Heat-bath dynamics of the 4-state Potts chain

Each site of an infinite chain has one of the colours a, b, c, d. A configuration's weight has a factor 6 for each pair of equal neighbours and 1/2 for each a. At rate 1 each site is redrawn given all the others. Bound the generator's gap Δ in equilibrium.

All bounds are rounded outwards (lower ones down, upper ones up). The percentage width comes from the printed bounds, as does the factor after “at least”, which is rounded down.

Minus the generator is H = Σhᵢ, with projectors hᵢ = 1 − (conditional average over site i). In each context, with a dot for that site, the odds of a:b:c:d are
18:1:1:1 in a·a
3:6:1:1 in a·b b·a
3:1:6:1 in a·c c·a
3:1:1:6 in a·d d·a
1:72:2:2 in b·b
1:12:12:2 in b·c c·b
1:12:2:12 in b·d d·b
1:2:72:2 in c·c
1:2:12:12 in c·d d·c
1:2:2:72 in d·d

Path coupling gives Δ ≥ κ if a one-site difference between two copies always heals faster, by κ, than it spreads. The difference heals at rate 1, and spreads at the total variation by which it shifts a neighbour's law. When the site beyond is a, b, c, d, that is:
difference | either side | worst total
a/b | 45/77, 30/77, 35/99, 35/99 | 90/77
a/c | 45/77, 35/99, 30/77, 35/99 | 90/77
a/d | 45/77, 35/99, 35/99, 30/77 | 90/77
b/c | 5/11, 340/693, 340/693, 10/27 | 680/693
b/d | 5/11, 340/693, 10/27, 340/693 | 680/693
c/d | 5/11, 10/27, 340/693, 340/693 | 680/693
So κ = 1 − 90/77 = −13/77, which fails.

H² is H plus anticommutators, and only nearby ones can be negative. They obey {hᵢ,hⱼ} ≥ −c(hᵢ + hⱼ), with c the largest canonical correlation below 1 between the two sites, given the rest. The leading cases, one for each nonzero value:
context | joint weights | c²
a··a | [[54,3,3,3], [3,6,1,1], [3,1,6,1], [3,1,1,6]] | (121x − 25)²(5929x − 2025) = 0, x = 2025/5929
a··b | [[18,36,6,6], [1,72,2,2], [1,12,12,2], [1,12,2,12]] | 0.218
b··b | [[3,6,1,1], [6,432,12,12], [1,12,12,2], [1,12,2,12]] | 0.231
b··c | [[3,1,6,1], [6,72,72,12], [1,2,72,2], [1,2,12,12]] | 0.205
So c ≤ 45/77: H² ≥ (1 − 2c)H has coefficient −13/77 and fails.

The transfer matrix on a, b, c, d is [[6,2,2,2], [1,12,2,2], [1,2,12,2], [1,2,2,12]]/2. From (x − 5)²(2x² − 22x + 45) = 0 its top eigenvalue is (11 + √31)/2, with left vector (1, 3.523, 3.523, 3.523) and right (1, 1.761, 1.761, 1.761). Unrounded, these give P(aa) = 0.01846, P(ab) = 0.01084, P(ac) = 0.01084, P(ad) = 0.01084, P(ba) = 0.01084, P(bb) = 0.22912, P(bc) = 0.03819, P(bd) = 0.03819, P(ca) = 0.01084, P(cb) = 0.03819, P(cc) = 0.22912, P(cd) = 0.03819, P(da) = 0.01084, P(db) = 0.03819, P(dc) = 0.03819, P(dd) = 0.22912.

Upper bounds. A test function Σₓe^(ikx)uₓ gives Δ ≤ f/S, its Dirichlet form over its variance, per site. Below, [w] is 1 where the string w occurs and 0 elsewhere. For u = [bb] at k = 0, f sums probability × rate × |change|² over one direction of each move that contributes: a(b→a)b 0.00785 × 3/11 × 1; a(c→b)b 0.00131 × 6/11 × 1; a(d→b)b 0.00131 × 6/11 × 1; b(b→a)a 0.00785 × 3/11 × 1; b(b→a)b 0.166 × 1/77 × 4; b(b→a)c 0.0277 × 1/27 × 1; b(b→a)d 0.0277 × 1/27 × 1; b(c→b)a 0.00131 × 6/11 × 1; b(c→b)b 0.00461 × 72/77 × 4; b(c→b)c 0.0277 × 4/9 × 1; b(c→b)d 0.00461 × 4/9 × 1; b(d→b)a 0.00131 × 6/11 × 1; b(d→b)b 0.00461 × 72/77 × 4; b(d→b)c 0.00461 × 4/9 × 1; b(d→b)d 0.0277 × 4/9 × 1; c(b→a)b 0.0277 × 1/27 × 1; c(c→b)b 0.0277 × 4/9 × 1; c(d→b)b 0.00461 × 4/9 × 1; d(b→a)b 0.0277 × 1/27 × 1; d(c→b)b 0.00461 × 4/9 × 1; d(d→b)b 0.0277 × 4/9 × 1. S is the Fourier sum of the covariances at all distances, and both come from unrounded values. The best few distinct bounds from each length of string, with k the best multiple of π/2 or π/3 for each u:
u | mean | covariance at distance 0, 1, … | k | S | f | Δ ≤
[a] | 0.0510 | 0.0484, 0.0159, 0.00520 | 0 | 0.0956 | 0.0382 | 0.400
[b] | 0.316 | 0.216, 0.129, 0.0774 | 0 | 0.864 | 0.102 | 0.119
[a] − [b] | −0.265 | 0.297, 0.155, 0.0861 | 0 | 1.023 | 0.1657 | 0.162
[b] − [c] | 0 | 0.633, 0.382, 0.230 | 0 | 2.56 | 0.293 | 0.115
[aa] | 0.0185 | 0.0181, 0.00635, 0.00208 | 0 | 0.03701 | 0.02095 | 0.567
[bb] | 0.229 | 0.177, 0.113, 0.0677 | 0 | 0.743 | 0.112 | 0.151
Optimizing u on 2, 3, 4 sites (12, 48, 192 parameters, 0.2 s) gives Δ ≤ 0.114, 0.113, 0.113 at k = 0.

Lower bounds. Let εₘ be the least nonzero level of m consecutive terms with the worst fixed boundary. Terms more than 1 apart commute, so their products are ≥ 0, and ‖h‖ ≤ 1. Squaring the block and adding its translates, as Knabe did, then gives Δ ≥ (mεₘ − 1)/(m − 1), which no length below makes positive. Gosset and Mozgunov's weights j(m + 1 − j) on the terms give (25/21)(ε₄ − 1/5) at m = 4. A semidefinite program also finds a γ for which H² − γH splits into positive m-term pieces and positive distant products, so Δ ≥ γ.
m | largest matrix | εₘ ≥ | that boundary | Gosset–Mozgunov | unknowns in the program | γ | seconds
2 | 16 | 32/77 | a…a | none | 96 | 0.0760 | 0.1
3 | 64 | 0.2877 | a…a | none | 1920 | 0.0921 | 3
4 | 256 | 0.2477 | b…b | 0.0567 | – | not run | 0.4

So 0.0921 ≤ Δ ≤ 0.113, a width of 18% of the upper bound. The level ε₄ exceeds Δ by a factor of at least 2.1.